Casimir bounds for a Heisenberg magnet on a graph of twelve sites and twelve bonds

Site i has spin sᵢ and spin vector Sᵢ (ħ = 1). Enclose the lowest eigenvalue E₀ of
  (a) H = S₁·S₂ + S₂·S₃ + S₃·S₄ + S₃·S₅ + S₄·S₆ + S₅·S₇ + S₅·S₈ + S₆·S₉ + S₆·S₁₀ + S₈·S₉ + S₈·S₁₁ + S₁₀·S₁₂, with all spins 3/2
  (b) H = 3S₁·S₂ + 3S₂·S₃ + 3S₃·S₄ + 3S₃·S₅ + S₄·S₆ + S₅·S₇ + S₅·S₈ + S₆·S₉ + 3S₆·S₁₀ + S₈·S₉ + S₈·S₁₁ + S₁₀·S₁₂, with all spins 3/2
  (c) H = 2S₁·S₂ + 2S₂·S₃ + 2S₃·S₄ − S₃·S₅ + 2S₄·S₆ − S₅·S₇ − S₅·S₈ − S₆·S₉ + 2S₆·S₁₀ + 2S₈·S₉ + 2S₈·S₁₁ + 2S₁₀·S₁₂, with all spins 1/2

(a) Giving each term its own lowest eigenvalue, E₀ ≥ −45. Larger blocks can do better, and the addition of angular momenta solves some of them.

If the spins of two groups of sites add up to p ≥ q, the scalar product of their spin vectors is at least −q(p + 1). Allowing stars (a site with some of its neighbours), write H as the sum of the left sides in
  S₁·S₂ ≥ −(3/2)·(5/2) = −15/4
  S₅·S₇ ≥ −15/4
  S₁₀·S₁₂ ≥ −15/4
  S₃·(S₂ + S₄ + S₅) ≥ −(3/2)·(11/2) = −33/4
  S₆·(S₄ + S₉ + S₁₀) ≥ −33/4
  S₈·(S₅ + S₉ + S₁₁) ≥ −33/4
So E₀ ≥ −36.

For an upper bound, take the state with
  S₁ + S₃ (spin 3) and S₂ coupled to spin 3/2 up, with scalar product −6 and ⟨S₁ᶻ⟩ = ⟨S₃ᶻ⟩ = 6/5, ⟨S₂ᶻ⟩ = −9/10
  S₅ + S₉ + S₁₁ (spin 9/2) and S₈ coupled to spin 3 down, with scalar product −33/4 and ⟨S₅ᶻ⟩ = ⟨S₉ᶻ⟩ = ⟨S₁₁ᶻ⟩ = −11/8, ⟨S₈ᶻ⟩ = 9/8
  S₆ + S₁₂ (spin 3) and S₁₀ coupled to spin 3/2 up, with scalar product −6 and ⟨S₆ᶻ⟩ = ⟨S₁₂ᶻ⟩ = 6/5, ⟨S₁₀ᶻ⟩ = −9/10
  S₄ᶻ = −3/2, S₇ᶻ = 3/2
In a group of sites at its largest spin p, Sᵢ acts as sᵢ/p times the group's spin, and an inner bond gives sᵢsⱼ. The moments follow from a rule: if spins p and q are coupled to total spin S with Sᶻ = S, the first has the mean z component [S(S+1) + p(p+1) − q(q+1)]/(2S + 2). A bond between separate factors of the state gives ⟨Sᵢᶻ⟩⟨Sⱼᶻ⟩. This gives ⟨H⟩ = −3 − 3 + (6/5)·(−3/2) + (6/5)·(−11/8) + (−3/2)·(6/5) + (−11/8)·(3/2) − 11/4 + (6/5)·(−11/8) − 3 − 11/4 − 11/4 − 3 = −29.2125.

Hence −36 ≤ E₀ ≤ −29.2125, a gap of 23% of the trial energy's depth below the spectrum's mean (at 0).

(b) Term by term, E₀ ≥ −165/2.

Allowing stars, write H as the sum of the left sides in
  3S₁·S₂ ≥ −3·(3/2)·(5/2) = −45/4
  S₅·S₇ ≥ −15/4
  S₆·S₁₀ ≥ −15/4
  3S₃·(S₂ + S₄ + S₅) ≥ −3·(3/2)·(11/2) = −99/4
  S₆·(S₄ + S₉ + S₁₀) ≥ −33/4
  S₈·(S₅ + S₉ + S₁₁) ≥ −33/4
  S₁₀·(S₆ + S₁₂) ≥ −(3/2)·4 = −6
The shared terms add up: 1 + 1 + 1 = 3 for S₆·S₁₀. So E₀ ≥ −66.

For an upper bound, take the state with
  S₁ + S₃ (spin 3) and S₂ + S₄ + S₅ (spin 9/2) coupled to spin 3/2 down, with scalar product −33/2 and ⟨S₁ᶻ⟩ = ⟨S₃ᶻ⟩ = 9/10, ⟨S₂ᶻ⟩ = ⟨S₄ᶻ⟩ = ⟨S₅ᶻ⟩ = −11/10
  S₆ + S₁₂ (spin 3) and S₁₀ coupled to spin 3/2 up, with scalar product −6 and ⟨S₆ᶻ⟩ = ⟨S₁₂ᶻ⟩ = 6/5, ⟨S₁₀ᶻ⟩ = −9/10
  S₁₁ᶻ = S₉ᶻ = −3/2, S₇ᶻ = S₈ᶻ = 3/2
This gives ⟨H⟩ = 3·(−11/4) + 3·(−11/4) + 3·(−11/4) + 3·(−11/4) + (−11/10)·(6/5) + (−11/10)·(3/2) + (−11/10)·(3/2) + (6/5)·(−3/2) + 3·(−3) + (3/2)·(−3/2) + (3/2)·(−3/2) − 3 = −55.92.

Hence −66 ≤ E₀ ≤ −55.92, a gap of 18% of the trial energy's depth below the spectrum's mean (at 0).

(c) Term by term, E₀ ≥ −13.

Allowing stars, write H as the sum of the left sides in
  −S₃·S₅ ≥ −1/4
  −S₅·S₇ ≥ −1/4
  −S₅·S₈ ≥ −1/4
  −S₆·S₉ ≥ −1/4
  2S₂·(S₁ + S₃) ≥ −2·(1/2)·2 = −2
  2S₄·(S₃ + S₆) ≥ −2
  2S₈·(S₉ + S₁₁) ≥ −2
  2S₁₀·(S₆ + S₁₂) ≥ −2
So E₀ ≥ −9.

For an upper bound, take the state with
  S₂ and S₁ + S₃ (spin 1) coupled to spin 1/2 up, with scalar product −1 and ⟨S₁ᶻ⟩ = ⟨S₃ᶻ⟩ = 1/3, ⟨S₂ᶻ⟩ = −1/6
  S₉ + S₁₁ (spin 1) and S₈ coupled to spin 1/2 down, with scalar product −1 and ⟨S₈ᶻ⟩ = 1/6, ⟨S₉ᶻ⟩ = ⟨S₁₁ᶻ⟩ = −1/3
  the singlets S₁₀·S₁₂ = S₄·S₆ = −3/4
  S₅ᶻ = S₇ᶻ = 1/2
This gives ⟨H⟩ = 2·(−1/2) + 2·(−1/2) − (1/3)·(1/2) + 2·(−3/4) − (1/2)·(1/2) − (1/2)·(1/6) + 2·(−1/2) + 2·(−1/2) + 2·(−3/4) = −15/2 = −7.5.

Hence −9 ≤ E₀ ≤ −7.5, a gap of 20% of the trial energy's depth below the spectrum's mean (at 0). Numerically (uncertified) E₀ ≈ −8.2404, so the lower bound has 51% of the slack.